Delsarte–Yudin and Cohn–Woo three-point bounds for 14 particles on the sphere S³ with the long-range repulsion −r^(3/2)

N = 14 classical particles lie on the unit sphere in ℝ⁴, and r is the chord between two. The energy E sums −r^(3/2) over all 91 pairs, and E₀ is its minimum.

Bounds are rounded outwards (lower ones down, upper ones up). The percentages that pairs and triples leave or close come from the printed bounds.

With t = x·y = 1 − r²/2, a pair has f(t) = −(2 − 2t)^(3/4). The zonal polynomials of S³ are P₁ = t, P₂ = (4t² − 1)/3, P₃ = 2t³ − t, P₄ = (16t⁴ − 12t² + 1)/5, … By the addition theorem, each structure factor S_k = 1 + (1/7) Σ_pairs P_k(t) is a sum of squares. For h = Σ c_k P_k,
E = 98 c₀ − 7 h(1) + Σ_pairs (f − h) + 7 Σ_(k≥1) c_k S_k,
so E₀ ≥ 98 c₀ − 7 h(1) if h ≤ f and c₁, c₂, … ≥ 0.

Where should h touch f? The uniform moments are ⟨t^j⟩ = 0, 1/4, 0, 1/8, … If S₁ to S_m vanished, a particle's 13 partners would have Σ t^j = 14⟨t^j⟩ − 1 = −1, 5/2, −1, 3/4, … up to j = m. Rule m, the Gauss or Radau quadrature for these sums, puts w partners at each root t of a polynomial. As f's derivatives are nonnegative, its Hermite interpolant there is an h ≤ f. Each has c_k ≥ 0, and proves E₀ ≥ 7 Σ w f. The last column is the rule's own 1 + Σ w P_(m+1)(t), which no real configuration can make negative. All entries are calculated from the unrounded t and w.
m | polynomial | t (w) | f(t) | lower bound | S_(m+1)
1 | 13t + 1 | −1/13 (13) | −1.778 | −161.80 | −3.2
2 | (t + 1)(8t − 1) | −1 (2.33), 1/8 (10.67) | −2.828, −1.522 | −159.805 | −2.6
3 | 6t² + 2t − 1 | −0.608 (5.18), 0.274 (7.82) | −2.401, −1.322 | −159.4274 | 0
The rule for m = 4 is the same. Rule 3 has S₅ = 3.1, S₆ = 1.6, S₇ = −0.52, S₈ = 0.94, S₉ = 1.1. Imposing S_k ≥ 0 up to k = 16 gives −159.4194.

For an explicit h of degree 3, round the nodes to −0.6, −0.6, 0.3, 0.3 (doubled where h is tangent). Calculated unrounded and shown to 6 decimals, f's divided differences are
order 0: −2.392558, −2.392558, −1.287052, −1.287052
order 1: 1.121512, 1.22834, 1.378984
order 2: 0.118699, 0.167382
order 3: 0.054093
h = −2.392558 + 1.121512(t + 0.6) + 0.118699(t + 0.6)² + 0.054093(t + 0.6)²(t − 0.3)
= −1.682762 + 1.26395t + 0.167382t² + 0.054093t³
= −1.640916 + 1.290996 P₁ + 0.125536 P₂ + 0.027046 P₃.
Here f − h = (t + 0.6)²(t − 0.3)² f⁽⁴⁾(ξ)/24 ≥ 0, h(1) = −0.19734 and E₀ ≥ −159.429.

Could real particles follow rule 3? Call its shells A, B. The polynomials ℓ_a = Σ ℓ_ak P_k that are 1 on shell a and 0 on the others are 0.311 − 1.1339 P₁, 0.689 + 1.1339 P₁. Sums of their products would be uniform averages, so a pair in shell c, at t, would carry 14 Σ ℓ_ak ℓ_bk P_k(t)/n_k − ℓ_a(1)δ_bc − ℓ_b(1)δ_ac triangles with the other sides a and b, where n_k = 1, 4 counts harmonics. The table uses the unrounded t and ℓ.
ab on c | Gram determinant | count
AA on A | −0.556 | 0.266
AB on A | 0.389 | 3.911
BB on A | 0.389 | 3.911
AA on B | 0.389 | 2.589
AB on B | 0.389 | 2.589
BB on B | 0.816 | 4.234
The count is positive, although a negative determinant forbids the triangle, for AA on A. About one particle, each of its B partners would see others at azimuthal cosines −0.738 (×2.589), 0.215 (×4.234), so (from the unrounded values) their structure factors on S² would start 0, 0, 0, 0.94, 3.42, 0.15, −0.28, first negative at k = 7.

For three distinct particles x, y, z let u = x·y, v = x·z, p = y·z − uv and q = (1 − u²)(1 − v²). The zonal polynomials of the azimuths about x become Q₀ = 1, Q₁ = p, Q₂ = (3p² − q)/2, Q₃ = (5p³ − 3pq)/2, Q₄ = (35p⁴ − 30p²q + 3q²)/8, Q₅ = (63p⁵ − 70p³q + 15pq²)/8, … Averaged over triples, M_k[i, j] = 12⟨u^i v^j Q_k⟩ + ⟨u^(i+j) (1 − u²)^k⟩ is positive semidefinite, by the same addition theorem, and the Gram determinant requires q ≥ p². A semidefinite program adds this up to total degree D, and interval arithmetic verifies its bound.
D | moments | nearest shells t (w) with w > 0.06, uncertified | lower bound | seconds
6 | 22 | −0.66 (3.7), −0.38 (1.8), 0.29 (7.5) | no gain | 0.2
8 | 40 | −0.66 (3.7), −0.39 (1.9), 0.29 (7.5) | no gain | 0.1
10 | 66 | −0.71 (2.3), −0.51 (2.9), 0.07 (1.4), 0.31 (6.4) | −159.4143 | 0.6
12 | 101 | −0.73 (1.8), −0.54 (3), −0.28 (0.6), 0.14 (1.7), 0.31 (5.9) | −159.4123 | 0.8
14 | 146 | …, −0.58 (2.3), −0.42 (1.3), 0.08 (1.2), 0.28 (4.6), 0.35 (1.9) | −159.4119 | 5.2
16 | 203 | −0.71 (2.3), −0.51 (2.7), −0.29 (0.3), 0.08 (1.4), 0.31 (6.4) | −159.4114 | 18
At D = 16 the partners aren't all resolved into sharp shells. Each t is a group's mean, and the rms spread about the means is 0.03.

The best of 1000 numerical descents has, numerically, 4 kinds of site (6 + 3 + 3 + 2), with t from −0.711 to 0.344. Its verified energy gives −159.4114 ≤ E₀ ≤ −159.4001. Random positions average −148.79, so the correlation energy (the amount that the upper bound saves) is 10.61. Pairs alone leave 0.18% of the correlation energy. Triples close 0% of that at D = 6, 0% at D = 8, 26.4% at D = 10, 36.8% at D = 12, 38.9% at D = 14 and 41.5% at D = 16, leaving 0.11%.

At D = 10 the gain over pairs (uncertified) falls to 12% without q ≥ p², 18% without M₁ and 13% without M₂. It stays above 95% without any one of M₀, M₃, M₄ and M₅. At D = 16, S₁ to S₇ are 0, 0, 0.0043, 0.27, 2.7, 1.4, 0.11 in the relaxed optimum (where 0 means under 10⁻⁴) and 6.8×10⁻¹¹, 0.00077, 0.072, 0.16, 2.7, 1.5, 0.11 in the trial. On the trial, the certificate's slack comes from M₂ (50%), penalized triangles (17%), M₁ (15%), M₄ (7%) and smaller terms (11%). No pair's slack can exceed the gap, so interval bounds on it show that a ground state has every r ≥ 0.2.